Two-electron density-matrix bounds for nitrosoethylene (H₂CCHNO) with C1–C2 at 2.7 Å, (8e, 8o)

The model geometry is planar Cs, with these bond lengths in Å: C1–C2 1.33; C2–N 1.39; N–O 1.22; C1–H1 1.08; C1–H2 1.08; C2–H3 1.09. Angles: N–C2–C1 118°, O–N–C2 117°, H3–C2–C1 123°, H1–C1–C2 120°, H2–C1–C2 122°. Dihedrals: O–N–C2–C1 180°, N–C2–C1–H1 0°. From there C1–C2 is set to 2.7 Å, the pieces moving rigidly. H is the Coulomb Hamiltonian of 8 electrons in the 8 natural orbitals of a ¹A′ CASSCF/cc-pVDZ solution, with 11 inner orbitals (10 a′, 1 a″) kept full. This finite model is defined by its integrals in double precision, and its lower bounds say nothing about the continuum.

Orbitals (Cs labels; main atomic weights):
1 (a′): σ(C2–N); N 2s 50%, N 2p 27%
2 (a′): σ(C2–N); N 2p 67%, C2 2p 16%
3 (a′): σ(C1–C2); C2 2p 38%, C1 2p 37%
4 (a″): π(C1–C2); C1 2p 49%, C2 2p 40%
5 (a″): π*(C1–C2); C1 2p 50%, C2 2p 38%
6 (a′): σ*(C1–C2); C1 2p 38%, C2 2p 33%
7 (a′): σ*(C2–N); C2 2p 36%, N 2p 30%, C2 2s 16%
8 (a″): π*(C2–N, N–O); N 2p 53%, O 2p 23%

The determinant Φ with occupations |22220000⟩ lies at −206.2465 hartree. E is H's lowest singlet eigenvalue, in millihartree (mEh) from there, and −E will be called the correlation energy. How closely does each positivity condition bound E, and what does it forbid?

Energy bounds are rounded outwards (lower ones down, upper ones up). The gaps and percentages that follow come from the printed numbers, and are rounded down where marked ≥.

⟨H⟩ is linear in the one- and two-electron density matrices (the moments), so its minimum under conditions that every state obeys is a lower bound, here certified in interval arithmetic. The minimizing moments are called the optimum. With annihilators a, occupations n = a†a and their total N, ⟨B†B⟩ ≥ 0 for any linear combination B of monomials aa (D), a†a† (Q) or a†a (G). For aaa (T1) or a†aa (T2), the three-electron terms cancel in ⟨B†B + BB†⟩ ≥ 0. The moments are spin-invariant, and obey the sum rules ⟨X(N − 8)⟩ = ⟨XS_z⟩ = 0 for X = 1 or a†a. So the 8 electrons form 10 singlet and 18 triplet pairs, as do the 8 holes. The 583 distinct moments fill blocks of these sizes.
operators | A′ | A″
D, Q, spin 0 | 21 | 15
D, Q, spin 1 | 13 | 15
G, spin 0 | 34 | 30
G, spin 1 | 34 | 30
T1, spin 1/2 | 85 | 83
T1, spin 3/2 | 25 | 31
T2, spin 1/2 | 260 | 252
T2, spin 3/2 | 110 | 114

H couples Φ by V = 173 mEh to a function with occupations |22202000⟩ that lies Δ = 64 above it, so those two alone reach about Δ/2 − √(V² + Δ²/4) = −144. Full CI (900 ¹A′ functions) gives a state Ψ with the leading weights |22220000⟩ 0.415, |22202000⟩ 0.264, |22111100⟩ 0.140, |22020200⟩ 0.087, |22002200⟩ 0.070, |20220020⟩ 0.0022 and occupations 1.985, 1.975, 1.535, 1.168, 0.827, 0.466, 0.022, 0.021. With such a weight, Φ may lie well above the Hartree–Fock determinant, which would make relative gaps look smaller. Ψ proves E ≤ −295.084 and is numerically exact, so a lower bound's gap to that is its own slack. Among cheaper upper bounds, CISD (81 functions) gives −233, CISDT (289 functions) gives −238 and CISDTQ (611 functions) gives −291.7.

In the ladder, Pauli caps each spin orbital at one electron. An eigenvalue is the least value of a condition's mean square over B with coefficients of norm 1, and the last column has those below −10⁻⁵ of the next two conditions, at each optimum.
conditions | E ≥ | gap | gap over −E | seconds | eigenvalues
D | −5243 | 4947.916 | 1677% | 0.5 | Q −3.0, G −12
D+Pauli | −3817 | 3521.916 | 1194% | 0.5 | Q −1.0, G −6.0
DQ | −1834 | 1538.916 | 522% | 0.7 | G −3.0, T1 −0.50
DG | −321.7 | 26.616 | 9.0% | 0.7 | Q −0.11, T1 −0.11
DQG | −312.71 | 17.626 | 6.0% | 0.9 | T1 −0.040, T2 −0.067
DQG+T1 | −301.57 | 6.486 | 2.2% | 1.9 | T2 −0.0060
DQG+T2 | −296.132 | 1.048 | 0.36% | 12 | T1 −0.00017
DQG+T1+T2 | −296.108 | 1.024 | 0.35% | 12 | –

D alone lets orbital 1 [σ(C2–N)] hold 3.01 electrons, and Pauli closes 29% of the D gap.

The D+Pauli optimum violates Q, for example on orbital 3 [σ(C1–C2)]. For B = a†₃↑a†₃↓, B†B = (1−n₃↑)(1−n₃↓) = 1 − n₃↑ − n₃↓ + n₃↑n₃↓ has the mean 0.160 in Ψ, but −0.994 in that optimum. In all, Q closes 56% of the D+Pauli gap. Imposing this inequality alone gives E ≥ −3692, or 6.3% of the gain from Q.

The DQ optimum violates G, for example on orbitals 4 [π(C1–C2)], 5 [π*(C1–C2)] and 8 [π*(C2–N, N–O)]. Take B₁ = a†₄↑a₈↑ and B₂ = a†₅↑a₈↑.
rounded mean of | Ψ | DQ
B₁†B₁ = (1−n₄↑)n₈↑ = n₈↑ − n₄↑n₈↑ | 0.006 | −0.233
B₂†B₂ = (1−n₅↑)n₈↑ = n₈↑ − n₅↑n₈↑ | 0.007 | −0.264
B₁†B₂ = −n₈↑a†₅↑a₄↑ | 0.000 | 0.748
The last column's −0.264 for B₂ is already impossible, and the cross term makes it worse. For B = B₁ − B₂, ⟨B†B⟩ = −0.233 − 0.264 − 2×0.748 = −1.993, against 0.013 in Ψ. In all, G closes 99% of the DQ gap. Imposing this 2×2 block alone gives E ≥ −1828, or 0.4% of the gain from G. All of G on these 3 orbitals gives E ≥ −1827, or 0.5% of that gain.

The DG optimum violates Q, for example on orbital 2 [σ(C2–N)]. For B = a†₂↑a†₂↓, B†B = (1−n₂↑)(1−n₂↓) = 1 − n₂↑ − n₂↓ + n₂↑n₂↓ has the mean 0.007 in Ψ, but −0.024 in that optimum. In all, Q closes 34% of the DG gap. Imposing this inequality alone gives E ≥ −320.4, or 14% of the gain from Q.

The DQG optimum violates T1, for example on orbitals 3 [σ(C1–C2)], 4 [π(C1–C2)], 5 [π*(C1–C2)] and 6 [σ*(C1–C2)]. Take B₁ = a₅↑a₃↓a₃↑ and B₂ = a₆↑a₄↓a₃↑ (braces are anticommutators).
rounded mean of | Ψ | DQG
{B₁†, B₁} = n₃↑n₃↓n₅↑ + (1−n₃↑)(1−n₃↓)(1−n₅↑) = 1 − n₃↑ − n₃↓ − n₅↑ + n₃↑n₃↓ + n₃↑n₅↑ + n₃↓n₅↑ | 0.359 | 0.413
{B₂†, B₂} = n₃↑n₄↓n₆↑ + (1−n₃↑)(1−n₄↓)(1−n₆↑) | 0.095 | 0.025
{B₁†, B₂} = [n₃↑ + (1−n₃↑)]a†₃↓a†₅↑a₆↑a₄↓ = a†₃↓a†₅↑a₆↑a₄↓ | 0.177 | 0.142
In the last column the cross term's size exceeds the Cauchy–Schwarz limit √(0.413×0.025) = 0.102. For B = B₁ − 3B₂, ⟨B†B + BB†⟩ = 0.413 + 9×0.025 − 6×0.142 = −0.214, against 0.152 in Ψ. In all, T1 closes 63% of the DQG gap. Imposing this 2×2 block alone gives E ≥ −312.20, or 4.6% of the gain from T1. All of T1 on these 4 orbitals gives E ≥ −310.08, or 24% of that gain.

The DQG optimum violates T2, for example on orbitals 3 [σ(C1–C2)], 4 [π(C1–C2)], 5 [π*(C1–C2)] and 6 [σ*(C1–C2)]. Take B₁ = a†₄↓a₅↑a₃↑ and B₂ = a†₃↓a₆↑a₃↑.
rounded mean of | Ψ | DQG
{B₁†, B₁} = n₃↑(1−n₄↓)n₅↑ + (1−n₃↑)n₄↓(1−n₅↑) = n₄↓ − n₃↑n₄↓ + n₃↑n₅↑ − n₄↓n₅↑ | 0.359 | 0.404
{B₂†, B₂} = n₃↑(1−n₃↓)n₆↑ + (1−n₃↑)n₃↓(1−n₆↑) | 0.095 | 0.023
{B₁†, B₂} = −[n₃↑ + (1−n₃↑)]a†₃↓a†₅↑a₆↑a₄↓ = −a†₃↓a†₅↑a₆↑a₄↓ | −0.177 | −0.142
In the last column the cross term's size exceeds the Cauchy–Schwarz limit √(0.404×0.023) = 0.096. For B = B₁ + 3B₂, ⟨B†B + BB†⟩ = 0.404 + 9×0.023 − 6×0.142 = −0.241, against 0.152 in Ψ. In all, T2 closes 94% of the DQG gap. Imposing this 2×2 block alone gives E ≥ −311.91, or 4.8% of the gain from T2. All of T2 on these 4 orbitals gives E ≥ −310.01, or 16% of that gain.

T2 closes 84% of the DQG+T1 gap. Its eigenvalue −0.0060 at that optimum belongs to B = 0.41 n₆↓a₃↑ + 0.30 n₆↑a₃↑ + 0.27 a†₄↓a₄↑a₃↓ − 0.27 a†₃↓a₆↓a₆↑ + 0.27 a†₄↓a₆↓a₅↑ + …

The optima's moments, here and above, are uncertified. In this selection, n with no arrow counts both spins, and S is an orbital's spin.
rounded mean of | Ψ | DQG+T1+T2 | DQG+T1 | DQG | DQ
n₁ | 1.985 | 1.984 | 1.982 | 1.977 | 1.000
n₂ | 1.975 | 1.974 | 1.962 | 1.953 | 1.000
n₃ | 1.535 | 1.537 | 1.548 | 1.573 | 1.000
n₄ | 1.168 | 1.186 | 1.206 | 1.195 | 1.000
n₅ | 0.827 | 0.810 | 0.789 | 0.808 | 1.000
n₆ | 0.466 | 0.464 | 0.460 | 0.433 | 1.000
n₇ | 0.022 | 0.023 | 0.025 | 0.030 | 1.000
n₈ | 0.021 | 0.023 | 0.027 | 0.031 | 1.000
a†₅↑a†₅↓a₄↓a₄↑ | −0.416 | −0.414 | −0.414 | −0.458 | 0.000
a†₆↑a†₆↓a₃↓a₃↑ | −0.332 | −0.332 | −0.334 | −0.384 | −0.027
a†₇↑a†₇↓a₂↓a₂↑ | −0.072 | −0.073 | −0.076 | −0.081 | 0.000
S₃·S₄ | −0.082 | −0.086 | −0.085 | −0.035 | −0.069
S₅·S₆ | −0.082 | −0.086 | −0.084 | −0.033 | −0.099

So −296.108 ≤ E ≤ −295.084. CISD provably holds at least 233/312.71 ≥ 74.5% of the correlation energy by DQG, and 233/296.108 ≥ 78.6% by DQG+T1+T2.